The anatomy of a DQG certificate for isofulminic acid (HONC) with N–O at 2.2 Å, (12e, 11o)

The model geometry is planar Cs, with these bond lengths in Å: N–O 1.31; C–N 1.17; O–H 0.94. Angles: O–N–C 180°, H–O–N 110°. From there N–O is set to 2.2 Å, the pieces moving rigidly. H is the Coulomb Hamiltonian of 12 electrons in the 11 natural orbitals of a ¹A′ CASSCF/def2-SVP solution, with 5 inner orbitals (4 a′, 1 a″) kept full. This finite model is defined by its integrals in double precision, and its lower bounds say nothing about the continuum.

Orbitals (Cs labels; main atomic weights):
1 (a′): σ(C–N); N 2s 54%, C 2s 21%
2 (a′): σ(O–H); O 2p 65%, H 1s 30%
3 (a′): σ(C–N); N 2p 47%, C 2s 26%
4 (a″): π(C–N); N 2p 57%, C 2p 43%
5 (a′): in-plane π(C–N); N 2p 57%, C 2p 42%
6 (a′): σ(N–O); O 2p 46%, C 2p 25%
7 (a′): mixed; O 2p 50%, C 2p 19%, N 2p 13%
8 (a″): π*(C–N); C 2p 57%, N 2p 42%
9 (a′): in-plane π*(C–N); C 2p 57%, N 2p 42%
10 (a′): σ*(O–H); H 1s 60%, O 2p 22%
11 (a′): σ*(C–N); C 2p 32%, N 2p 24%, C 2s 22%

The determinant Φ with occupations |22222200000⟩ lies at −167.2434 hartree. E is H's lowest singlet eigenvalue, in millihartree (mEh) from there, and −E will be called the correlation energy. Which spin and symmetry blocks of the D, Q and G conditions carry the lower bound, and which squares hold its slack?

Energy bounds are rounded outwards (lower ones down, upper ones up). The gaps and percentages that follow come from the printed numbers, except the channels' shares in Φ and Ψ, which are rounded to add up to 100%.

⟨H⟩ is linear in the one- and two-electron density matrices (the moments), so its minimum under conditions that every state obeys is a lower bound, here certified in interval arithmetic. The minimizing moments are called the optimum. With annihilators a, occupations n = a†a and their total N, ⟨B†B⟩ ≥ 0 for any linear combination B of monomials aa (D), a†a† (Q) or a†a (G). The moments are spin-invariant, and obey the sum rules ⟨X(N − 12)⟩ = ⟨XS_z⟩ = 0 for X = 1 or a†a. So the 12 electrons form 21 singlet and 45 triplet pairs, and the 10 holes 15 and 30. The singlet operators are P(p,q) = (a_p↑a_q↓ + a_q↑a_p↓)/√2, P(p,p) = a_p↑a_p↓ and C(p,q) = (a†_p↑a_q↑ + a†_p↓a_q↓)/√2, and the triplets are represented by R(p,q) = a_p↑a_q↑ and M(p,q) = a†_p↑a_q↓. Each condition thus splits into a singlet and a triplet channel, which are matrices with a row for each operator.

Full CI (31,248 ¹A′ functions) gives a state Ψ with the leading weights |22222200000⟩ 0.615, |22222020000⟩ 0.260, |22112211000⟩ 0.011, |22121210100⟩ 0.011, |22211201100⟩ 0.011, |22202202000⟩ 0.0092 and occupations 1.990, 1.979, 1.944, 1.922, 1.922, 1.404, 0.631, 0.085, 0.085, 0.021, 0.017. Another singlet lies only about 89 mEh higher, so an optimum may resemble a mixture of states more than Ψ. Ψ proves E ≤ −356.8 and is numerically exact, so a lower bound's gap to that is its own slack. DQG gives E ≥ −404.0 in 5.7 s, a gap of 47.2 mEh, or 13% of the correlation energy.

The multipliers found write H − L = Σ w B†B, with L the bound and w ≥ 0 in mEh, up to the sum rules and the spin average. So in Φ the squares add up to −L = 404 mEh. These are the largest, with the leading terms of each normalized B (all such details are uncertified).
block | terms of B that annihilate Φ | its other terms | w | ⟨B†B⟩ in Φ | product
G singlet A′ | 0.50 C(1,11) + 0.41 C(4,8) + 0.41 C(5,9) + … | 0.18 C(8,4) + 0.17 C(9,5) + 0.13 C(7,3) − 0.10 C(6,6) + 0.08 C(7,6) + … | 1486 | 0.095 | 141
G singlet A′ | 0.52 C(10,10) + 0.30 C(6,7) − 0.28 C(11,11) + … | 0.52 C(2,2) − 0.21 C(1,1) + 0.20 C(7,6) − 0.16 C(4,4) − 0.16 C(5,5) + … | 2309 | 0.040 | 92.4
G singlet A′ | 0.95 C(2,10) + 0.16 C(10,10) + … | 0.12 C(2,2) − 0.10 C(6,6) − 0.10 C(7,6) + 0.10 C(10,2) + 0.02 C(7,3) + … | 1143 | 0.021 | 24.0
Q singlet A′ | 0.43 P†(3,6) − 0.37 P†(6,7) + 0.36 P†(3,3) + … | 0.22 P†(7,7) + 0.10 P†(9,9) + 0.10 P†(8,8) − 0.04 P†(7,11) + … | 303 | 0.070 | 21.2
That is 69% of the sum.

In Ψ they add up to the gap, and the bound would be exact if every B annihilated Ψ. These are the largest there.
block | terms of B that annihilate Φ | its other terms | w | ⟨B†B⟩ in Ψ | product
G singlet A′ | 0.50 C(1,11) + 0.41 C(4,8) + 0.41 C(5,9) + … | 0.18 C(8,4) + 0.17 C(9,5) + 0.13 C(7,3) − 0.10 C(6,6) + 0.08 C(7,6) + … | 1486 | 0.0029 | 4.31
D singlet A′ | 0.55 P(8,8) + 0.55 P(9,9) + 0.54 P(11,11) + … | 0.13 P(3,3) + 0.09 P(3,6) + 0.08 P(6,6) + 0.08 P(5,5) + 0.08 P(4,4) + … | 261 | 0.0091 | 2.38
G triplet A′ | 0.40 M(4,8) + 0.40 M(5,9) + 0.33 M(3,3) + … | −0.09 M(7,6) − 0.08 M(7,3) − 0.05 M(8,4) − 0.05 M(9,5) − 0.02 M(11,1) + … | 273 | 0.0085 | 2.32
Q singlet A′ | 0.49 P†(1,3) − 0.47 P†(3,3) − 0.44 P†(1,1) + … | −0.09 P†(8,8) − 0.09 P†(9,9) − 0.06 P†(7,7) − 0.05 P†(7,11) − 0.04 P†(11,11) + … | 472 | 0.0044 | 2.08
That is 23% of the sum.

Each channel's share of those two sums, over all its squares before rounding, and the bound without it:
channel | rows | in Φ | in Ψ | E ≥ without it | factor on the gap
D singlet | 66 | 4% | 9% | −412.5 | ×1.18
D triplet | 55 | < 1% | 5% | −405.4 | ×1.03
Q singlet | 66 | 15% | 17% | −444.2 | ×1.85
Q triplet | 55 | < 1% | 3% | −405.9 | ×1.04
G singlet | 121 | 72% | 44% | −2796 | ×51.7
G triplet | 121 | 9% | 22% | −426.1 | ×1.47

Without the G singlet, the optimum violates G, for example on orbitals 2 [σ(O–H)] and 11 [σ*(C–N)]. For B = a†₂↑a₁₁↑, B†B = (1−n₂↑)n₁₁↑ = n₁₁↑ − n₂↑n₁₁↑ has the rounded mean 0.000 in Ψ, but −0.136 in that optimum.

Without the Q singlet, the optimum violates Q, for example on orbitals 4 [π(C–N)] and 5 [in-plane π(C–N)]. Take B₁ = a†₅↑a†₅↓ and B₂ = a†₄↑a†₄↓.
rounded mean of | Ψ | optimum
B₁†B₁ = (1−n₅↑)(1−n₅↓) = 1 − n₅↑ − n₅↓ + n₅↑n₅↓ | 0.017 | −0.014
B₂†B₂ = (1−n₄↑)(1−n₄↓) = 1 − n₄↑ − n₄↓ + n₄↑n₄↓ | 0.017 | −0.015
B₁†B₂ = a₅↓a₅↑a†₄↑a†₄↓ = a†₄↑a†₄↓a₅↓a₅↑ | 0.003 | −0.042
The last column's −0.015 for B₂ is already impossible, and the cross term makes it worse. For B = B₁ + B₂, ⟨B†B⟩ = −0.014 − 0.015 − 2×0.042 = −0.113, against 0.040 in Ψ.

Without the G triplet, the optimum violates G, for example on orbitals 2 [σ(O–H)] and 10 [σ*(O–H)]. Take B₁ = a†₁₀↑a₂↓ and B₂ = a†₂↑a₁₀↓.
rounded mean of | Ψ | optimum
B₁†B₁ = n₂↓(1−n₁₀↑) = n₂↓ − n₂↓n₁₀↑ | 0.989 | 0.981
B₂†B₂ = (1−n₂↑)n₁₀↓ = n₁₀↓ − n₂↑n₁₀↓ | 0.010 | 0.011
B₁†B₂ = a†₂↓a₁₀↑a†₂↑a₁₀↓ = −a†₂↑a†₂↓a₁₀↓a₁₀↑ | 0.097 | 0.129
In the last column the cross term's size exceeds the Cauchy–Schwarz limit √(0.981×0.011) = 0.104. For B = B₁ − 6B₂, ⟨B†B⟩ = 0.981 + 36×0.011 − 12×0.129 = −0.171, against 0.185 in Ψ.

Without the D singlet, the optimum violates D, for example on orbitals 6 [σ(N–O)], 7 [mixed] and 11 [σ*(C–N)]. Take B₁ = a₆↓a₆↑, B₂ = a₇↓a₇↑ and B₃ = a₁₁↓a₁₁↑.
rounded mean of | Ψ | optimum
B₁†B₁ = n₆↑n₆↓ | 0.6883 | 0.6917
B₂†B₂ = n₇↑n₇↓ | 0.2951 | 0.2922
B₃†B₃ = n₁₁↑n₁₁↓ | 0.0020 | 0.0078
B₁†B₂ = a†₆↑a†₆↓a₇↓a₇↑ | −0.4306 | −0.3551
B₁†B₃ = a†₆↑a†₆↓a₁₁↓a₁₁↑ | −0.0028 | −0.0347
B₂†B₃ = a†₇↑a†₇↓a₁₁↓a₁₁↑ | 0.0011 | −0.0151
For B = 2B₁ + 3B₂ + 9B₃, the last column gives ⟨B†B⟩ = 4×0.6917 + 9×0.2922 + 81×0.0078 − 12×0.3551 − 36×0.0347 − 54×0.0151 = −0.2974, against 0.3625 in Ψ.

Without the Q triplet, the optimum violates Q, for example on orbitals 3 [σ(C–N)], 6 [σ(N–O)] and 7 [mixed]. Take B₁ = a†₃↑a†₆↑ and B₂ = a†₆↑a†₇↑.
rounded mean of | Ψ | optimum
B₁†B₁ = (1−n₃↑)(1−n₆↑) = 1 − n₃↑ − n₆↑ + n₃↑n₆↑ | 0.003 | 0.009
B₂†B₂ = (1−n₆↑)(1−n₇↑) = 1 − n₆↑ − n₇↑ + n₆↑n₇↑ | 0.005 | 0.000
B₁†B₂ = (1 − n₆↑)a†₇↑a₃↑ | 0.001 | 0.016
In the last column B₂ has a mean square of about zero, which by Cauchy–Schwarz leaves no room for such a cross term. For B = B₁ − B₂, ⟨B†B⟩ = 0.009 + 0.000 − 2×0.016 = −0.023, against 0.006 in Ψ.

Dropping a single symmetry block of G gives these lower bounds, and factors on the gap.
symmetry | rows | singlet | triplet
A′ | 85 | −2782 (×51.4) | −425.0 (×1.44)
A″ | 36 | −417.5 (×1.29) | −405.1 (×1.02)